Building the Kantorovich potential of four electrons on 11 sites of a body-centred cubic lattice

A finite lattice model has four electrons, at most one per site. With coordinates in units of 1/√3, the sites are A (2,0,0), B (4,0,0), C (4,2,0), D (1,1,1), E (3,1,1), F (5,1,1), G (2,0,2), H (0,2,2), J (2,2,2), K (4,2,2), L (1,1,3). The Coulomb pair energy 36/r is rounded to w = 36, 31, 22, 19, 18, 16, 14, 14, 13, 12 at squared distances r² = 1, 4/3, 8/3, 11/3, 4, 16/3, 19/3, 20/3, 8, 9. The mean occupations are ρ = A 0.1, B 0.2, C 0.3, D 0.2, E 0.3, F 0.3, G 0.2, H 0.9, J 0.4, K 0.9, L 0.2. A plan is a mixture of configurations (lists of occupied sites) with these means, and V is the least mean repulsion of any plan. No quantum state with these occupations has less.

The pair energies are
   B  C  D  E  F  G  H  J  K  L
A 31 22 36 36 19 31 18 22 18 19
B    31 19 36 36 22 13 18 22 14
C       19 36 36 18 14 22 31 14
D          31 16 36 36 36 19 31
E             31 36 19 36 36 22
F                19 12 19 36 14
G                   22 31 22 36
H                      31 16 36
J                         31 36
K                            19

Given any potential u on the sites, call a configuration's repulsion minus its sum of u its net energy. If c is the lowest of the 330 net energies, averaging gives V ≥ c + Σ u_i ρ_i. Start from the Hartree potential Σ_{j≠i} w_ij ρ_j, rounded: u = A 88, B 84, C 90, D 105, E 113, F 90, G 96, H 64, J 105, K 76, L 97. The lowest is DEFL, with c = 145 − 105 − 113 − 90 − 97 = −260, so V ≥ −260 + 341.1 = 81.1.

If every lowest configuration has at most k electrons in a set S, but ρ(S) > k, raising u on S by δ gains δ(ρ(S) − k), until a fuller configuration ties. Each step scans many sets for an S with a large gain. It lists the configurations that are lowest, then one that ties with them soonest and its present net energy. A site written twice counts double, and is raised by 2δ.
1. S = HK has ρ = 1.8 but gets none from DEFL. BDKL has 1 there, at 124 − 84 − 105 − 76 − 97 = −238, so δ = 22. Now u = (88, 84, 90, 105, 113, 90, 96, 86, 105, 98, 97), c = −260, V ≥ 120.7.
2. S = HJK has ρ = 2.2 but gets at most 1 from BDKL, DEFL. BHJK has 3 there, at 131 − 84 − 86 − 105 − 98 = −242, so δ = 18/2 = 9. Now u = (88, 84, 90, 105, 113, 90, 96, 95, 114, 107, 97), c = −269, V ≥ 131.5.
3. S = EFGK has ρ = 1.7 but gets 1 from BDKL, BHJK. BGHK has 2 there, at 117 − 84 − 96 − 95 − 107 = −265, so δ = 4. Now u = (88, 84, 90, 105, 117, 94, 100, 95, 114, 111, 97), c = −273, V ≥ 134.3.
4. S = ACDEFHJKL has ρ = 3.6 but gets at most 3 from BDKL, BGHK, BHJK, CGHK, FGHK. AHJK has 4 there, at 136 − 88 − 95 − 114 − 111 = −272, so δ = 1. Now u = (89, 84, 91, 106, 118, 95, 100, 96, 115, 112, 98), c = −276, V ≥ 134.9.
5. S = ABCEFK has ρ = 2.1 but gets 2 from AHJK, BDKL, BHJK, CGHK, DEKL, DFKL, EFHJ, EHKL, FGHK. AFHK has 3 there, at 119 − 89 − 95 − 96 − 112 = −273, so δ = 3. Now u = (92, 87, 94, 106, 121, 98, 100, 96, 115, 115, 98), c = −282, V ≥ 135.2.
6. S = DH has ρ = 1.1 but gets 1 from AFHK, AHJK, BDKL, BHJK, CGHK, DEKL, DFKL, EFHJ, EHKL, FGHK. DEHK has 2 there, at 157 − 106 − 121 − 96 − 115 = −281, so δ = 1. Now u = (92, 87, 94, 107, 121, 98, 100, 97, 115, 115, 98), c = −283, V ≥ 135.3.
7. S = CEFJKK has ρ = 3.1 but gets at most 3 from AFHK, AHJK, BDKL, BHJK, CGHK, DEHK, DEKL, DFKL, EFHJ, EHKL, FGHK. EFHK has 4 there, at 150 − 121 − 98 − 97 − 115 = −281, so δ = 2. Now u = (92, 87, 96, 107, 123, 100, 100, 97, 117, 119, 98), c = −289, V ≥ 135.5.
8. S = ABCCDEFHJKL has ρ = 4.1 but gets at most 4 from AFHK, AHJK, BHJK, CGHK, DEHK, DEKL, DFKL, EFHJ, EFHK, EHKL, FGHK. CDKL has 5 there, at 133 − 96 − 107 − 119 − 98 = −287, so δ = 2. Now u = (94, 89, 100, 109, 125, 102, 100, 99, 119, 121, 100), c = −297, V ≥ 135.7.
9. S = CDFHHJKL has ρ = 4.1 but gets at most 4 from AFHK, AHJK, BHJK, CDKL, CGHK, DEHK, DEKL, DFKL, EFHJ, EFHK, EHKL. DFHK has 5 there, at 135 − 109 − 102 − 99 − 121 = −296, so δ = 1. Now u = (94, 89, 101, 110, 125, 103, 100, 101, 120, 122, 101), c = −301, V ≥ 135.8.

The lowest configurations can now be mixed into ρ, and such a plan attains the bound:
probability | configuration | repulsion | sum of u
0.2 | BHJK | 13 + 18 + 22 + 31 + 16 + 31 = 131 | 432
0.2 | CGHK | 18 + 14 + 31 + 22 + 22 + 16 = 123 | 424
0.1 | AHJK | 18 + 22 + 18 + 31 + 16 + 31 = 136 | 437
0.1 | CDKL | 19 + 31 + 14 + 19 + 31 + 19 = 133 | 434
0.1 | DFHK | 16 + 36 + 19 + 12 + 36 + 16 = 135 | 436
0.1 | EFHJ | 31 + 19 + 36 + 12 + 19 + 31 = 148 | 449
0.1 | EFHK | 31 + 19 + 36 + 12 + 36 + 16 = 150 | 451
0.1 | EHKL | 19 + 36 + 22 + 16 + 36 + 19 = 148 | 449
Hence V = 0.2·131 + 0.2·123 + 0.1·136 + 0.1·133 + 0.1·135 + 0.1·148 + 0.1·150 + 0.1·148 = 135.8, which is 34.26 below the mean field, Σ_{i<j} w_ij ρ_i ρ_j = 170.06. Relative to that 34.26, the gap was 160% initially, 13% after step 2, 1.8% after step 5, 0.88% after step 7 and 0.29% after step 8.